Sharing the kinetic energy among the terms of the potential −1/r + r⁴

In the continuum in three dimensions, H = −∇² + V(r) (ħ = 1, mass ½), with V(r) = −1/r + r⁴. Bound the lowest level E for ℓ = 0, ℓ = 1 and ℓ = 3 by splitting H into two one-term problems. Errors, in brackets, are relative to the kinetic energy.

Bounds are rounded outwards (lower ones down, upper ones up), and the scaled levels ε are rounded down. Errors come from the printed numbers.

Give each term a share x of T = −∇². The lowest level of a sum is at least the sum of the lowest levels, which by scaling are ε/x for −1/r and x^(2/3) ε for r⁴. Each ε is the level for coefficients of unit size. It depends on λ, where the centrifugal term is (λ² − ¼)/r². For −1/r, ε = −1/(1 + 2λ)². Validated node counts bound ε from below in the other cases. The best shares make ⟨T⟩ equal in the pieces' own ground states. Next, λ²/r² can have its own shares y, so that a piece's kinetic part is proportional to x(−d²/dr² − 1/(4r²)) + yλ²/r², and its own λ is λ√(y/x). The best y make the pieces agree on ⟨1/r²⟩ too. Moments are uncertified, as is a piece's slack, which is its energy in the true state minus its lowest level. Errors are measured from the middle of the true level's interval.

For ℓ = 0, λ = 0.5, and the true level has 2.3160 < E < 2.3161, ⟨T⟩ ≈ 2.85 and ⟨1/r²⟩ ≈ 3.97. With ε = −0.25 and 3.79967, equal shares give −0.500 + 2.394, or E ≥ 1.89 (15%), and ⟨T⟩ ≈ 1.00 and 3.19. Shares 0.296 and 0.704 give −0.845 + 3.007, or E ≥ 2.16 (5.5%), with ⟨T⟩ ≈ 2.85 and 2.85, and ⟨1/r²⟩ ≈ 5.71 and 3.44. With both kinds of share:
term | x | y | own λ | ε | level | ⟨1/r²⟩ | share of slack
−1/r | 0.16 | 0.504 | 0.88741 | −0.129877 | −0.8117 | 4.12 | 82%
r⁴ | 0.84 | 0.496 | 0.38421 | 3.44943 | 3.0709 | 4.13 | 18%
This sums to E ≥ 2.259 (2.0%), so y removes 63% of the error. The radial function exp(−½(r/b)²) has ⟨H⟩ ≈ 1.5/b² − 1.12838/b + 3.75b⁴. At b = 0.725 that is 2.8537 − 1.5564 + 1.0361, so E ≤ 2.334 (0.63%). The radial function exp(−½(r/b)^2.1) has ⟨H⟩ ≈ 1.6268/b² − 1.16224/b + 3.13535b⁴. At b = 0.758 that is 2.8314 − 1.5333 + 1.0351, so E ≤ 2.334 (0.63%).

For ℓ = 1, λ = 1.5, and the true level has 6.08545 < E < 6.08546, ⟨T⟩ ≈ 4.92 and ⟨1/r²⟩ ≈ 1.26. With ε = −0.0625 and 7.10844, equal shares give −0.125 + 4.478, or E ≥ 4.35 (35%), and ⟨T⟩ ≈ 0.250 and 5.97. Shares 0.113 and 0.887 give −0.5531 + 6.5623, or E ≥ 6.009 (1.6%), with ⟨T⟩ ≈ 4.89 and 4.93, and ⟨1/r²⟩ ≈ 1.63 and 1.23. With both kinds of share:
term | x | y | own λ | ε | level | ⟨1/r²⟩
−1/r | 0.033 | 0.16 | 3.3029 | −0.0172868 | −0.52384 | 1.26
r⁴ | 0.967 | 0.84 | 1.3980 | 6.7499 | 6.60057 | 1.26
This sums to E ≥ 6.0767 (0.18%), so y removes 89% of the error. The radial function r exp(−½(r/b)^2.3) has ⟨H⟩ ≈ 3.281106/b² − 0.843673/b + 4.95635b⁴. At b = 0.816 that is 4.92765 − 1.03391 + 2.19747, so E ≤ 6.0913 (0.12%).

For ℓ = 3, λ = 3.5, and the true level has 14.16599 < E < 14.16600, ⟨T⟩ ≈ 10.1 and ⟨1/r²⟩ ≈ 0.616. With ε = −0.015625 and 14.9234, equal shares give −0.03 + 9.40, or E ≥ 9.3 (48%), and ⟨T⟩ ≈ 0.0625 and 12.5. Shares 0.0394 and 0.9606 give −0.3966 + 14.5288, or E ≥ 14.132 (0.34%), with ⟨T⟩ ≈ 10.1 and 10.1, and ⟨1/r²⟩ ≈ 0.719 and 0.613. With both kinds of share:
term | x | y | own λ | ε | level | ⟨1/r²⟩
−1/r | 0.0086 | 0.0476 | 8.2342 | −0.00327712 | −0.38106 | 0.616
r⁴ | 0.9914 | 0.9524 | 3.4305 | 14.6295 | 14.54550 | 0.616
This sums to E ≥ 14.1644 (0.016%), so y removes 95% of the error. The radial function r³ exp(−½(r/b)^2.4) has ⟨H⟩ ≈ 6.897402/b² − 0.628118/b + 10.35466b⁴. At b = 0.827 that is 10.08497 − 0.75951 + 4.84348, so E ≤ 14.1690 (0.030%).